Three-index conditions on a few orbitals: formic anhydride (C₂H₂O₃), (10e, 9o)

The model geometry is planar C2v, with these bond lengths in Å: C1–O1, C2–O3 1.18; C1–O2, C2–O2 1.36; C1–H1, C2–H2 1.10. Angles: C2–O2–C1 123°, O1–C1–O2 128°, H1–C1–O2 107°. Dihedral: C2–O2–C1–O1 0°. H is the Coulomb Hamiltonian of 10 electrons in the 9 natural orbitals of a ¹A₁ CASSCF/cc-pVDZ solution, with 14 inner orbitals (8 a₁, 6 b₂) kept full. This finite model is defined by its integrals in double precision, and its lower bounds say nothing about the continuum.

Orbitals (C2v labels; main atomic weights):
1 (b₁): π(C1–O2, C2–O2); O2 2p 87%, C 2p 12%
2 (b₂): σ(C1–O1, C2–O3); O1/O3 2p 63%, C 2p 24%
3 (a₁): σ(C1–O1, C2–O3); O1/O3 2p 64%, C 2p 22%
4 (a₂): π(C1–O1, C2–O3); O1/O3 2p 62%, C 2p 38%
5 (b₁): π(C1–O1, C2–O3); O1/O3 2p 70%, C 2p 27%
6 (a₂): π*(C1–O1, C2–O3); C 2p 60%, O1/O3 2p 36%
7 (b₁): π*(C–O); C 2p 57%, O1/O3 2p 28%
8 (b₂): σ*(C1–O1, C2–O3); C 2s 28%, C 2p 25%, O1/O3 2p 23%
9 (a₁): σ*(C1–O1, C2–O3); C 2s 26%, C 2p 25%, O1/O3 2p 21%, non-valence 12%

The determinant Φ with occupations |222220000⟩ lies at −301.5066 hartree. E is H's lowest singlet eigenvalue, in millihartree (mEh) from there, and −E will be called the correlation energy. On which orbitals must T1 and T2′ be imposed to mend the DQG lower bound?

Energy bounds are rounded outwards (lower ones down, upper ones up). The gaps and percentages that follow come from the printed numbers.

⟨H⟩ is linear in the one- and two-electron density matrices (the moments), so its minimum under conditions that every state obeys is a lower bound, here certified in interval arithmetic. The minimizing moments are called the optimum. With annihilators a, occupations n = a†a and their total N, ⟨B†B⟩ ≥ 0 for any linear combination B of monomials aa (D), a†a† (Q) or a†a (G). For aaa (T1) or a†aa (T2), the three-electron terms cancel in ⟨B†B + BB†⟩ ≥ 0. T2′ is ⟨B†B + CC†⟩ ≥ 0, where C is of type a†aa and B adds single annihilators to it. The moments are spin-invariant, and obey the sum rules ⟨X(N − 10)⟩ = ⟨XS_z⟩ = 0 for X = 1 or a†a.

Full CI (1,368 ¹A₁ functions) gives a state Ψ with the leading weights |222220000⟩ 0.929, |222111100⟩ 0.020, |222202000⟩ 0.0063, |222022000⟩ 0.0063, |222200200⟩ 0.0044, |222020200⟩ 0.0038 and occupations 1.999, 1.981, 1.981, 1.947, 1.945, 0.059, 0.050, 0.019, 0.018. Ψ proves E ≤ −138.7955 and is numerically exact, so a lower bound's gap to that is its own slack. DQG gives E ≥ −143.49 in 0.2 s, a gap of 4.6945 mEh, or 3.4% of the correlation energy.

Restricted to k orbitals, T1 and T2′ are matrices with one row for each operator, or k(2k² − k + 1) spin-adapted rows. The DQG optimum, with (uncertified) occupations 1.997, 1.980, 1.980, 1.944, 1.941, 0.067, 0.052, 0.020, 0.019, violates them by over 10⁻⁵ on 3 of the 36 pairs, 24 of the 84 triples and 65 of the 126 quadruples of orbitals. An eigenvalue is the least value of a condition's mean square over B with coefficients of norm 1. Each line below adds the conditions on one of the most violated sets to DQG, or on all sets of a size at once, as separate matrices.
orbitals | rows | lowest eigenvalue | E ≥ | DQG gap closed
{1,9} | 14 | −0.00053 | −143.49 | 0%
{1,8} | 14 | −0.00031 | −143.49 | 0%
{1,5,9} | 48 | −0.00070 | −143.48 | 0.2%
{1,8,9} | 48 | −0.00057 | −143.48 | 0.2%
{1,7,9} | 48 | −0.00055 | −143.49 | 0%
{4,5,6,7} | 116 | −0.00089 | −143.48 | 0.2%
{1,5,8,9} | 116 | −0.00073 | −143.48 | 0.2%
{1,3,5,9} | 116 | −0.00073 | −143.48 | 0.2%
{1,5,7,9} | 116 | −0.00073 | −143.47 | 0.4%
all pairs | 504 | – | −143.48 | 0.2%
all triples | 4032 | – | −143.47 | 0.4%

Now grow the best of those quadruples, 1 [π(C1–O2, C2–O2)], 5 [π(C1–O1, C2–O3)], 7 [π*(C–O)] and 9 [σ*(C1–O1, C2–O3)], by adding each time the orbital that exposes the lowest eigenvalue. The DQG optimum violates T2′ on the set. Take B₁ = a†₅↓a₉↓a₁↑ and B₂ = a†₁↓a₉↓a₁↑ (braces are anticommutators).
rounded mean of | Ψ | DQG
{B₁†, B₁} = n₁↑(1−n₅↓)n₉↓ + (1−n₁↑)n₅↓(1−n₉↓) = n₅↓ − n₁↑n₅↓ + n₁↑n₉↓ − n₅↓n₉↓ | 0.00180 | 0.00171
{B₂†, B₂} = n₁↑(1−n₁↓)n₉↓ + (1−n₁↑)n₁↓(1−n₉↓) | 0.00015 | −0.00008
{B₁†, B₂} = −[n₁↑n₉↓ − (1−n₁↑)(1−n₉↓)]a†₁↓a₅↓ = (1 − n₁↑ − n₉↓)a†₁↓a₅↓ | −0.00014 | −0.00067
The last column's −0.00008 for B₂ is already impossible, and the cross term makes it worse. For B = B₁ + 2B₂, ⟨B†B + BB†⟩ = 0.00171 − 4×0.00008 − 4×0.00067 = −0.00129, against 0.00184 in Ψ. With 116 rows on {1,5,7,9} (0.2 s), E ≥ −143.47: 0.4% of the DQG gap is closed.

Adding orbital 2, 3, 4, 6 or 8 would expose an eigenvalue of −0.00017, −0.00036, −0.00012, −0.00053 or −0.00062, so 8 [σ*(C1–O1, C2–O3)] is next. The previous optimum violates T1 on the enlarged set. For B = a₉↑a₈↑a₁↓, {B†, B} = n₁↓n₈↑n₉↑ + (1−n₁↓)(1−n₈↑)(1−n₉↑) = 1 − n₁↓ − n₈↑ − n₉↑ + n₁↓n₈↑ + n₁↓n₉↑ + n₈↑n₉↑ has the mean 0.00063 in Ψ, but −0.00007 in that optimum.
The previous optimum violates T2′ on the enlarged set. Take B₁ = n₁↑a₈↑, B₂ = n₁↓a₈↑ and B₃ = a†₁↓a₈↓a₁↑.
rounded mean of | Ψ | optimum
{B₁†, B₁} = n₁↑n₈↑ + n₁↑(1−n₈↑) = n₁↑ | 0.99942 | 0.99842
{B₂†, B₂} = n₁↓n₈↑ + n₁↓(1−n₈↑) | 0.99942 | 0.99842
{B₃†, B₃} = n₁↑(1−n₁↓)n₈↓ + (1−n₁↑)n₁↓(1−n₈↓) | 0.00015 | −0.00003
{B₁†, B₂} = n₁↑n₁↓n₈↑ + n₁↑n₁↓(1−n₈↑) = n₁↑n₁↓ | 0.99927 | 0.99810
{B₁†, B₃} = −a†₁↓a₈↓a₁↑a†₁↑a†₈↑a₁↑ = a†₁↓a†₈↑a₈↓a₁↑ | 0.00000 | 0.00035
{B₂†, B₃} = −a†₁↓a†₈↑a₁↓a†₁↓a₈↓a₁↑ = −a†₁↓a†₈↑a₈↓a₁↑ | 0.00000 | −0.00035
The last column's −0.00003 for B₃ is already impossible, and the cross terms make it worse. For B = B₁ − B₂ − 2B₃, ⟨B†B + BB†⟩ = 0.99842 + 0.99842 − 4×0.00003 − 2×0.99810 − 4×0.00035 − 4×0.00035 = −0.00228, against 0.00090 in Ψ. With 230 rows on {1,5,7,8,9} (0.2 s), E ≥ −143.47: 0.4% of the DQG gap is closed.

Adding orbital 2, 3, 4 or 6 would expose an eigenvalue of −0.00046, −0.00035, −0.0013 or −0.00057, so 4 [π(C1–O1, C2–O3)] is next. The previous optimum violates T2′ on the enlarged set. Take B₁ = a†₄↓a₅↑a₁↑, B₂ = a†₁↓a₅↑a₄↑ and B₃ = a†₁↓a₄↑a₁↑.
rounded mean of | Ψ | optimum
{B₁†, B₁} = n₁↑(1−n₄↓)n₅↑ + (1−n₁↑)n₄↓(1−n₅↑) = n₄↓ − n₁↑n₄↓ + n₁↑n₅↑ − n₄↓n₅↑ | 0.01563 | 0.01560
{B₂†, B₂} = (1−n₁↓)n₄↑n₅↑ + n₁↓(1−n₄↑)(1−n₅↑) | 0.00122 | 0.00160
{B₃†, B₃} = n₁↑(1−n₁↓)n₄↑ + (1−n₁↑)n₁↓(1−n₄↑) | 0.00016 | 0.00021
{B₁†, B₂} = −[n₅↑ + (1−n₅↑)]a†₁↑a†₁↓a₄↓a₄↑ = −a†₁↑a†₁↓a₄↓a₄↑ | −0.00173 | −0.00303
{B₁†, B₃} = [n₁↑ + (1−n₁↑)]a†₁↓a†₅↑a₄↓a₄↑ = a†₁↓a†₅↑a₄↓a₄↑ | −0.00025 | −0.00117
{B₂†, B₃} = −[(1−n₁↓)n₄↑ − n₁↓(1−n₄↑)]a†₅↑a₁↑ = (n₁↓ − n₄↑)a†₅↑a₁↑ | 0.00006 | −0.00023
For B = B₁ + 3B₂ + 6B₃, the last column gives ⟨B†B + BB†⟩ = 0.01560 + 9×0.00160 + 36×0.00021 − 6×0.00303 − 12×0.00117 − 36×0.00023 = −0.00294, against 0.02115 in Ψ. With 402 rows on {1,4,5,7,8,9} (0.3 s), E ≥ −143.42: 1.5% of the DQG gap is closed.

Adding orbital 2, 3 or 6 would expose an eigenvalue of −0.0010, −0.00046 or −0.0025, so 6 [π*(C1–O1, C2–O3)] is next. The previous optimum violates T1 on the enlarged set. Take B₁ = a₇↑a₆↑a₁↑ and B₂ = a₇↑a₆↑a₅↑.
rounded mean of | Ψ | optimum
{B₁†, B₁} = n₁↑n₆↑n₇↑ + (1−n₁↑)(1−n₆↑)(1−n₇↑) = 1 − n₁↑ − n₆↑ − n₇↑ + n₁↑n₆↑ + n₁↑n₇↑ + n₆↑n₇↑ | 0.00074 | 0.00046
{B₂†, B₂} = n₅↑n₆↑n₇↑ + (1−n₅↑)(1−n₆↑)(1−n₇↑) | 0.00064 | 0.00045
{B₁†, B₂} = [n₆↑n₇↑ − (1−n₆↑)(1−n₇↑)]a†₁↑a₅↑ = −(1 − n₆↑ − n₇↑)a†₁↑a₅↑ | −0.00012 | −0.00072
In the last column the cross term's size exceeds the Cauchy–Schwarz limit √(0.00046×0.00045) = 0.00045. For B = B₁ + B₂, ⟨B†B + BB†⟩ = 0.00046 + 0.00045 − 2×0.00072 = −0.00053, against 0.00114 in Ψ.
The previous optimum violates T2′ on the enlarged set. Take B₁ = a†₆↓a₇↑a₅↑, B₂ = a†₇↓a₆↑a₅↑ and B₃ = a†₇↓a₇↑a₄↑.
rounded mean of | Ψ | optimum
{B₁†, B₁} = n₅↑(1−n₆↓)n₇↑ + (1−n₅↑)n₆↓(1−n₇↑) = n₆↓ − n₅↑n₆↓ + n₅↑n₇↑ − n₆↓n₇↑ | 0.0135 | 0.0156
{B₂†, B₂} = n₅↑n₆↑(1−n₇↓) + (1−n₅↑)(1−n₆↑)n₇↓ | 0.0144 | 0.0146
{B₃†, B₃} = n₄↑n₇↑(1−n₇↓) + (1−n₄↑)(1−n₇↑)n₇↓ | 0.0138 | 0.0127
{B₁†, B₂} = −[n₅↑ + (1−n₅↑)]a†₇↑a†₇↓a₆↓a₆↑ = −a†₇↑a†₇↓a₆↓a₆↑ | −0.0105 | −0.0088
{B₁†, B₃} = −[n₇↑ + (1−n₇↑)]a†₅↑a†₇↓a₆↓a₄↑ = −a†₅↑a†₇↓a₆↓a₄↑ | −0.0107 | −0.0133
{B₂†, B₃} = [(1−n₇↓) + n₇↓]a†₅↑a†₆↑a₇↑a₄↑ = a†₅↑a†₆↑a₇↑a₄↑ | 0.0133 | 0.0125
For B = B₁ − B₂ + 2B₃, the last column gives ⟨B†B + BB†⟩ = 0.0156 + 0.0146 + 4×0.0127 + 2×0.0088 − 4×0.0133 − 4×0.0125 = −0.0046, against 0.0081 in Ψ. With 644 rows on {1,4,5,6,7,8,9} (0.7 s), E ≥ −142.79: 15% of the DQG gap is closed.

Adding orbital 2 or 3 would expose an eigenvalue of −0.0017 or −0.0014, so 2 [σ(C1–O1, C2–O3)] is next. With 968 rows on {1,2,4,5,6,7,8,9} (1.5 s), E ≥ −142.62: 19% of the DQG gap is closed.

Orbital 3 [σ(C1–O1, C2–O3)] comes last. With 1,386 rows on {1,2,3,4,5,6,7,8,9} (3.3 s), E ≥ −138.9263: 97% of the DQG gap is closed, and 0.1308 mEh (0.094% of the correlation energy) is left.

Leaving one orbital out loses part of the full gain, from DQG to T1 and T2′ on all orbitals:
orbital | occupation in Ψ | E ≥ | share of the full gain lost
1 [π(C1–O2, C2–O2)] | 1.999 | −140.96 | 45%
2 [σ(C1–O1, C2–O3)] | 1.981 | −142.62 | 81%
3 [σ(C1–O1, C2–O3)] | 1.981 | −142.62 | 81%
4 [π(C1–O1, C2–O3)] | 1.947 | −141.97 | 67%
5 [π(C1–O1, C2–O3)] | 1.945 | −142.01 | 68%
6 [π*(C1–O1, C2–O3)] | 0.059 | −142.07 | 69%
7 [π*(C–O)] | 0.050 | −142.05 | 68%
8 [σ*(C1–O1, C2–O3)] | 0.019 | −142.57 | 80%
9 [σ*(C1–O1, C2–O3)] | 0.018 | −142.53 | 79%